12 repelling beads joined by 13 springs

Classical beads a to l move in a plane. Each of the springs ab, bc, bl, cd, cf, ck, de, ef, fg, fj, gh, gi, jk has the energy r²/2, and each of the 66 pairs of beads adds −ln r, r being their distance. Springs can cross. Enclose the lowest energy E₀.

Bounds are rounded outwards (lower ones down, upper ones up), the best c down, and energies in other dimensions up. Unless stated otherwise, gaps come from the printed bounds, and shares of the gap are rounded so that they add up.

For any w > 0, −ln r ≥ m(w) − wr²/2 with m = (1 + ln w)/2, and equality at w = 1/r². Giving each pair a weight w leaves Σ m(w) plus a quadratic form in the positions, with the matrix Ω = L − L(w), where L is the springs' graph Laplacian and L(w) that of the weights. So Ω ⪰ 0 proves E₀ ≥ Σ m(w).

Equal weights. The degrees are 1, 3, 4, 2, 2, 4, 3, 1, 1, 2, 2, 1, and det(λ − L) = λ(λ − 1)³(λ − 3)²(λ² − 5λ + 2)(λ⁴ − 12λ³ + 45λ² − 56λ + 10). Its lowest nonzero root, 0.21299, must cover the eigenvalue 12w of L(w), so w = 0.01774 (rounded down) and E₀ ≥ −100.06.

Paths. There are 13, 18, 19, 12, 4 pairs at graph distances D = 1, 2, 3, 4, 5. Try w = c/D². By Cauchy–Schwarz a pair's r² is at most D times the sum of r² along a shortest path, so it loads each spring there by c/D, shared equally among such paths. The loads, divided by c, are
bc fg: 1 + 5/2 + 9/3 + 8/4 + 4/5 = 9.3
cf: 1 + 4/2 + (23/3)/3 + 8/4 + 4/5 = 8.3556
cd ck ef fj: 1 + 3/2 + 4/3 + 2/4 = 4.3333
ab bl gh gi: 1 + 2/2 + 3/3 + 3/4 + 2/5 = 4.15
de jk: 1 + 1/2 + (5/3)/3 + 2/4 = 2.5556
Loads up to 1 keep Ω ⪰ 0, so c ≈ 0.1075. The unrounded c gives m ≈ −0.6150, −1.3082, −1.7136, −2.0013, −2.2244 and E₀ ≥ −97.02. Testing Ω directly allows c = 0.1647, for −82.95.

Free weights. E is convex in the Gram matrix of the beads, so its minimum in 11 dimensions is easy to find, and its unrounded distances give the best w, here rounded down.
pairs | D | r | w | m | r in 2D
ab bl gh gi | 1 | 1.830 | 0.298 | −0.1053 | 1.83
bc fg | 1 | 3.599 | 0.0771 | −0.7813 | 3.60
cd ck ef fj | 1 | 1.736 | 0.331 | −0.0528 | 1.73
cf | 1 | 3.158 | 0.1 | −0.6513 | 3.16
de jk | 1 | 1.528 | 0.428 | 0.0757 | 1.53
ac cl fh fi | 2 | 5.248 | 0.0363 | −1.1580 | 5.25
al hi | 2 | 1.910 | 0.274 | −0.1473 | 1.90
bd bk eg gj | 2 | 4.672 | 0.0458 | −1.0417 | 4.67
bf cg | 2 | 6.757 | 0.0219 | −1.4106 | 6.76
ce cj df fk | 2 | 2.800 | 0.127 | −0.5318 | 2.80
dk ej | 2 | 3.066 | 0.106 | −0.6222 | 3.06
ad ak dl eh ei hj ij kl | 3 | 6.242 | 0.0256 | −1.3326 | 6.01–6.47
af ch ci fl | 3 | 8.373 | 0.0142 | −1.6273 | 8.38
be bj dg gk | 3 | 6.137 | 0.0265 | −1.3153 | 6.14
bg | 3 | 10.356 | 0.00932 | −1.8378 | 10.36
dj ek | 3 | 3.425 | 0.0852 | −0.7314 | 3.42
ae aj dh di el hk ik jl | 4 | 7.718 | 0.0167 | −1.5462 | 7.53–7.91
ag bh bi gl | 4 | 11.955 | 0.00699 | −1.9816 | 11.97
ah ai hl il | 5 | 13.546 | 0.00545 | −2.1061 | 13.49–13.63
Ω has the diagonal 0.275, 2.137, 2.784, 0.766, 0.766, 2.784, 2.137, 0.275, 0.275, 0.766, 0.766, 0.275, and exact elimination finds only the positive pivots 0.275, 0.345, 0.782, 0.518, 0.260, 0.273, 0.513, 0.003, 0.002, 0.07, 0.001. So E₀ ≥ −72.434. Weights of 14 digits (0.02 s) give −72.360, and with the best of 150 descents in 2D,
−72.360 ≤ E₀ ≤ −72.343.

Relative to the spring energy, which the virial theorem fixes at 33, the gap is 84% with equal weights, 75% with paths, 32% with the best c and 0.052% with free weights. The relaxed optimum spans 4 dimensions (numerically), with Σx² = 243, 9.40, 1.82, 1.82 along its principal axes. The trial has Σx² = 243, 12.9. Of the gap, from unrounded values, under 0.1% is the quadratic form Ω, and the tangents lose over 99.9%, led by the rows of ad (68.9%) and ae (29.4%). The best energies found in 1D (−65.093) and in 3D (−72.359) obey the same bound.